Order of two Bloch levels at A in a hexagonal lattice with space group P6/mmm

A particle in the infinite continuum has H = −∇² + V, with

V = −0.8 C₁ − 0.3 C₂
C₁ = cos z
C₂ = [cos x + cos y + cos(x − y)] cos z

The coordinates are the phases bᵢ·r of the cell's reciprocal basis, so ∇² = ∂x² + ∂x∂y + ∂y² + 1.5∂z², with energies in units of ħ²b₁²/2m. Reciprocal vectors G = (h, j, l) have integer entries, and |G|² = h² + hj + j² + 1.5l².

At Bloch vector k = (0, 0, 1/2), sector A is even under (x, y, z) → (−x, −x + y, z) and (−x + y, y, z), and odd under (−x + y, −x, −z). Sector B is even under (−x, −x + y, z), (−x + y, y, z) and (x, y, −z). Bound their lowest levels, E_A and E_B, and Δ = E_B − E_A.

Bounds are rounded outwards (lower ones down, upper ones up). Percentages, and bounds on Δ for this V, come from the printed numbers.

Term by term, V ≥ v = −(0.8×1 + 0.3×3) = −1.7.

Sector A has symmetrized waves of kinetic energy 0.375, 1.375, 3.375, …, of which six are needed.

function | kinetic energy t | mean square
f₁ = sin(z/2) | 0.375 | 1/2
f₂ = [cos x + cos y + cos(x − y)] sin(z/2) | 1.375 | 3/4
f₃ = sin(3z/2) | 3.375 | 1/2
f₄ = [cos x + cos y + cos(x − y)] sin(3z/2) | 4.375 | 3/4
f₅ = sin(5z/2) | 9.375 | 1/2
f₆ = [cos x + cos y + cos(x − y)] sin(5z/2) | 10.375 | 3/4

C₁f₁ = −(1/2) f₁ + (1/2) f₃
C₂f₁ = −(1/2) f₂ + (1/2) f₄
Vf₁ = 0.4 f₁ + 0.15 f₂ − 0.4 f₃ − 0.15 f₄
C₁f₃ = (1/2) f₁ + (1/2) f₅
C₂f₃ = (1/2) f₂ + (1/2) f₆
Vf₃ = −0.4 f₁ − 0.15 f₂ − 0.4 f₅ − 0.15 f₆

So f₁ has energy θ = 0.375 + 0.4 = 0.775, and squared couplings (after normalization) w₂ = 0.15²×(3/2) = 0.03375, w₃ = 0.4² = 0.16 and w₄ = 0.15²×(3/2) = 0.03375. Orthogonal to f₁ and f₃, H ≥ t + v ≥ 1.375 − 1.7 = −0.325. So E = −0.36 is a lower bound if the Schur complement of H − E on f₁ and f₃ is nonnegative. Each other function lowers that by at most the product of its couplings over t + v − E, which leaves 1/2 × [[a, b], [b, c]], with
a = 1.135 − 0.03375/0.035 − 0.03375/3.035 ≥ 0.159
c = 3.735 − 0.03375/0.035 − 0.16/8.035 − 0.03375/9.035 ≥ 2.747
|b| = |−0.4 + 0.03375/0.035| ≤ 0.565
As a > 0 and ac ≥ b², E_A ≥ −0.36. From above, f₁ + u f₃ has energy (0.775 − 0.8 u + 3.375 u²)/(1 + u²), and u = 0.15 gives E_A ≤ 0.72.

Sector B starts at t = 0.375, 1.375, 3.375, …, of which six are needed.

function | t | mean square
g₁ = cos(z/2) | 0.375 | 1/2
g₂ = [cos x + cos y + cos(x − y)] cos(z/2) | 1.375 | 3/4
g₃ = cos(3z/2) | 3.375 | 1/2
g₄ = [cos x + cos y + cos(x − y)] cos(3z/2) | 4.375 | 3/4
g₅ = cos(5z/2) | 9.375 | 1/2
g₆ = [cos x + cos y + cos(x − y)] cos(5z/2) | 10.375 | 3/4

C₁g₁ = (1/2) g₁ + (1/2) g₃
C₂g₁ = (1/2) g₂ + (1/2) g₄
Vg₁ = −0.4 g₁ − 0.15 g₂ − 0.4 g₃ − 0.15 g₄
C₁g₃ = (1/2) g₁ + (1/2) g₅
C₂g₃ = (1/2) g₂ + (1/2) g₆
Vg₃ = −0.4 g₁ − 0.15 g₂ − 0.4 g₅ − 0.15 g₆

Here θ = 0.375 − 0.4 = −0.025, and w₂ = 0.15²×(3/2) = 0.03375, w₃ = 0.4² = 0.16 and w₄ = 0.15²×(3/2) = 0.03375. Keeping g₁ and g₃, with E = −0.446 below 1.375 − 1.7:
a = 0.421 − 0.03375/0.121 − 0.03375/3.121 ≥ 0.1312
c = 3.821 − 0.03375/0.121 − 0.16/8.121 − 0.03375/9.121 ≥ 3.5186
|b| = |−0.4 − 0.03375/0.121| ≤ 0.679
As a > 0 and ac ≥ b², E_B ≥ −0.446. From above, g₁ + u g₃ has energy (−0.025 − 0.8 u + 3.375 u²)/(1 + u²), and u = 0.12 gives E_B ≤ −0.071.

So far −1.166 ≤ Δ ≤ 0.289, which leaves the order open. Now let P project on a sector's n functions of least kinetic energy, listed above or not. Ritz's upper bound ignores the rest. Schur's lower bound keeps the couplings to them, but lowers V to −1.7 among them. Aronszajn's lowers W = V + 1.7 ≥ 0 to WP(PWP)⁻¹PW, and also bounds the second level, which Temple's inequality needs.

sector | n | Ritz (upper) | Schur | Aronszajn | Temple | (upper − best lower)/splitting | time
A | 1 | 0.78 | −0.36 | −0.34 | no bound | 135% | 6 ms
A | 4 | 0.6952 | 0.6872 | 0.6878 | 0.6776 | 0.89% | 5 ms
A | 9 | 0.69141 | 0.69061 | 0.69064 | 0.68621 | 0.093% | 5 ms
A | 22 | 0.6907673 | 0.6907654 | 0.6907654 | 0.6907400 | 0.00023% | 6 ms
B | 1 | −0.02 | −0.44 | −0.41 | −55.21 | 47% | 5 ms
B | 4 | −0.116 | −0.152 | −0.147 | −0.226 | 3.7% | 6 ms
B | 9 | −0.13759 | −0.13857 | −0.13852 | −0.14638 | 0.11% | 5 ms
B | 22 | −0.1383976 | −0.1383999 | −0.1383999 | −0.1384409 | 0.00028% | 7 ms

Hence −0.8291672 ≤ Δ ≤ −0.8291630, and B is lower. Among all the levels at this k (uncertified), E_A is band 2 and E_B is band 1.

First-order perturbation theory gives Δ = −0.8. Second order gives 0.775 − 0.03375/1 − 0.16/3 − 0.03375/4 ≈ 0.6795 for A, which is provably too low, by about 1.4% of |Δ|. For B it gives −0.025 − 0.03375/1 − 0.16/3 − 0.03375/4 ≈ −0.1205, which is provably too high, by about 2.2% of |Δ|.

By Hellmann–Feynman, ⟨C⟩ is a level's slope in that term's amplitude. The means in the converged states are uncertified, and the last column is proved.

term | mean in f₁ | in state A | in g₁ | in state B | Δ without the term
C₁ | −1/2 | −0.35 | 1/2 | 0.63 | [−0.0148, −0.0147]
C₂ | 0 | 0.15 | 0 | 0.48 | [−0.787, −0.786]